Ground-space overlaps and the gap of a 5-state chain with a matrix-product ground state

On an infinite chain with the states |0⟩, |1⟩, |2⟩, |3⟩, |4⟩, Ω has amplitudes ⋯A(s₁)A(s₂)⋯, where
A(0) = [[2,0,0], [0,−2,−1], [0,2,−1]]
A(1) = [[0,3,−2], [1,0,0], [3,0,0]]
A(2) = [[1,0,0], [0,3,−2], [0,−1,1]]
A(3) = [[0,2,3], [3,0,0], [−1,0,0]]
A(4) = [[1,0,0], [0,3,2], [0,3,2]]
In H = Σhᵢ, each h projects 2 adjacent sites on the kernel of their density matrix in Ω. Bound the bulk gap Δ.

All bounds are rounded outwards (lower ones down, upper ones up). Percentages come from the printed bounds.

The entries of A(s₁)A(s₂) give the 2-site states that occur in Ω:
(1,1): 4|00⟩ + 2|02⟩ + 2|04⟩ − 3|11⟩ + 11|13⟩ + 2|20⟩ + |22⟩ + |24⟩ + 11|31⟩ + 3|33⟩ + 2|40⟩ + |42⟩ + |44⟩
(1,2): 6|01⟩ + 4|03⟩ − 10|10⟩ + 11|12⟩ + 3|14⟩ + 3|21⟩ + 2|23⟩ + 2|30⟩ + 3|32⟩ + 15|34⟩ + 3|41⟩ + 2|43⟩
(1,3): −4|01⟩ + 6|03⟩ − |10⟩ − 8|12⟩ + 2|14⟩ − 2|21⟩ + 3|23⟩ − 5|30⟩ − |32⟩ + 10|34⟩ − 2|41⟩ + 3|43⟩
(2,1): −5|01⟩ − 5|03⟩ + 2|10⟩ + |12⟩ + |14⟩ − 3|21⟩ + 11|23⟩ + 6|30⟩ + 3|32⟩ + 3|34⟩ + 9|41⟩ + 7|43⟩
(2,2): 2|00⟩ − 5|02⟩ − 9|04⟩ + 3|11⟩ + 2|13⟩ − 10|20⟩ + 11|22⟩ + 3|24⟩ + 9|31⟩ + 6|33⟩ − 2|40⟩ + 7|42⟩ + 15|44⟩
(2,3): 3|00⟩ + 3|02⟩ − 6|04⟩ − 2|11⟩ + 3|13⟩ − |20⟩ − 8|22⟩ + 2|24⟩ − 6|31⟩ + 9|33⟩ − 5|40⟩ − 4|42⟩ + 10|44⟩
(3,1): −|01⟩ + 7|03⟩ + 6|10⟩ + 3|12⟩ + 3|14⟩ + 2|21⟩ − 4|23⟩ − 2|30⟩ − |32⟩ − |34⟩ + 9|41⟩ + 7|43⟩
(3,2): −6|00⟩ + 7|02⟩ + 3|04⟩ + 9|11⟩ + 6|13⟩ + 4|20⟩ − 4|22⟩ − 3|31⟩ − 2|33⟩ − 2|40⟩ + 7|42⟩ + 15|44⟩
(3,3): −|00⟩ − 5|02⟩ + 2|04⟩ − 6|11⟩ + 9|13⟩ + 3|22⟩ + 2|31⟩ − 3|33⟩ − 5|40⟩ − 4|42⟩ + 10|44⟩
They span 9 of 25 dimensions. Products of length 2 span all 3×3 matrices and 3 sites have exactly 9 zero-energy states. So on any longer stretch those differ only by their end indices, and Ω is the infinite chain's only one.

Lower bounds. Let εₘ be the least nonzero level of m consecutive terms with open ends. Terms more than 1 apart commute, so their products are ≥ 0, and ‖h‖ ≤ 1. Squaring the block and adding its translates, as Knabe did, then gives Δ ≥ (mεₘ − 1)/(m − 1), which no length below makes positive. A semidefinite program also finds a γ for which H² − γH splits into positive m-term pieces and positive distant products, so Δ ≥ γ.
m | largest matrix | εₘ ≥ | unknowns in the program | γ | seconds
2 | 63 | 0.1643 | 72 | fails (≈ −0.26) | 0.07
3 | 313 | 0.1712 | 3422 | 0.149 | 16

The transfer map E(X) = ΣA(s)XA(s)ᵀ is [[6,13,0,0,13], [10,22,2,2,9], [0,2,11,6,3], [0,2,6,11,3], [10,14,3,3,6]] on X₁₁,X₂₂,X₂₃,X₃₂,X₃₃ and [[2,−2,9,7], [6,1,7,−9], [9,7,2,−2], [7,−9,6,1]] on X₁₂,X₁₃,X₂₁,X₃₁. From (x − 5)(x² − 3x − 153)(x² − 3x − 79)(x⁴ − 51x³ + 466x² + 2400x − 11186) = 0 its top eigenvalue is λ = 36.78, with left eigenvector L = [[1,0,0], [0,2.000,0.3657], [0,0.3657,1.078]] and right R = [[1,0,0], [0,1.365,0.2901], [0,0.2901,1.002]]. The next in modulus is 16.55, so the correlation length is 1.25.

Inner products of n-site ground states are entries of Eⁿ, here block by block:
E²: [[296,546,65,65,273], [370,748,105,105,394], [50,120,170,145,87], [50,120,145,170,87], [260,534,97,97,310]]; [[122,−6,64,21], [18,119,21,10], [64,21,122,−6], [21,10,18,119]]
E³: [[9966,19942,3016,3016,10790], [13640,27202,4463,4463,14536], [2370,5138,3241,3116,3197], [2370,5138,3116,3241,3197], [10000,19856,3647,3647,10628]]; [[931,9,1310,801], [1009,140,1097,−977], [1310,801,931,9], [1097,−977,1009,140]]
They fix δ = ‖G_XY G_YZ − G_XYZ‖, where G projects on the zero-energy states of adjacent stretches X, Y, Z. Following Fannes, Nachtergaele and Werner, cover the chain by blocks XY of m terms, s = |X| = |Z| sites apart. Each is at least εₘ(1 − G), and those projectors add up to an operator with gap at least 1 − 2δ. Averaging over the s placements gives Δ ≥ (s/m)εₘ(1 − 2δ):
2+1+2 sites: δ ≤ 0.684, no bound
2+2+2 sites: δ ≤ 0.246, Δ ≥ (2/3)·0.1712·0.508 ≥ 0.0579
Nachtergaele's martingale method instead sorts an excitation by the leftmost site Z at which it leaves the ground space. If YZ has n sites and m terms, X is infinite and δ√n < 1, then Δ ≥ εₘ(1 − δ√n)²/m:
∞+2+1 sites: δ ≤ 0.254, δ√3 ≤ 0.44, Δ ≥ 0.1643·0.56²/2 ≥ 0.0257
∞+3+1 sites: δ ≤ 0.118, δ√4 ≤ 0.236, Δ ≥ 0.1712·0.764²/3 ≥ 0.0333

One site has density matrix [[0.117,0,−0.0507,0,−0.0951], [0,0.145,0,0.0504,0], [−0.0507,0,0.136,0,0.0973], [0,0.0504,0,0.189,0], [−0.0951,0,0.0973,0,0.413]]. A single mode Σₓe^(ikx)(Oₓ − ⟨O⟩)Ω is orthogonal to Ω, so Δ is at most its energy f/S, where f and S are the Fourier sums over all x of ⟨O₀†HOₓ⟩ and of the connected Cₓ = ⟨O₀†Oₓ⟩. Cₓ and S come from unrounded values. The 9 best distinct bounds from the |s⟩⟨t|, with k the best multiple of π/2 or π/3 for each O:
O | ⟨O⟩ | C₀, C₁, C₂ | f | k | S | Δ ≤
|2⟩⟨2| | 0.136 | 0.118, 0.0308, 0.0114 | 0.125 + 0.00964 cos k | 0 | 0.220 | 0.612
|3⟩⟨0| | 0 | 0.117, −0.0114, 0.00433 | 0.1120 − 0.01189 cos k | π | 0.1498 | 0.828
|3⟩⟨1| | 0.0504 | 0.142, 0.0183, 0.000721 | 0.18221 − 0.0031513 cos k | 0 | 0.18143 | 0.987
|3⟩⟨3| | 0.189 | 0.153, 0.0104, −0.00438 | 0.1673 − 0.004491 cos k | π/3 | 0.1695 | 0.974
|3⟩⟨4| | 0 | 0.413, 0.0190, 0.0212 | 0.4280 − 0.02136 cos k | 0 | 0.5126 | 0.794
|4⟩⟨0| | −0.0951 | 0.108, 0.0113, 0.00358 | 0.1258 + 0.007160 cos k | 0 | 0.1403 | 0.948
|4⟩⟨1| | 0 | 0.145, 0.0101, 0.00998 | 0.1596 − 0.001348 cos k | 0 | 0.1943 | 0.815
|4⟩⟨3| | 0 | 0.189, 0.0190, 0.0212 | 0.1911 − 0.002425 cos k | 0 | 0.2880 | 0.656
|4⟩⟨4| | 0.413 | 0.242, 0.107, 0.0392 | 0.1883 + 0.05363 cos k | 0 | 0.6007 | 0.403
Optimizing a plane wave of one tensor that replaces the A's on 1, 2, 3 sites (36, 180, 900 parameters, 8 s) gives Δ ≤ 0.185, 0.170, 0.169 at k = 0.

So 0.149 ≤ Δ ≤ 0.169, a width of 12% of the upper bound. Overlapping blocks reach 34% of the upper bound, and the martingale method 20%.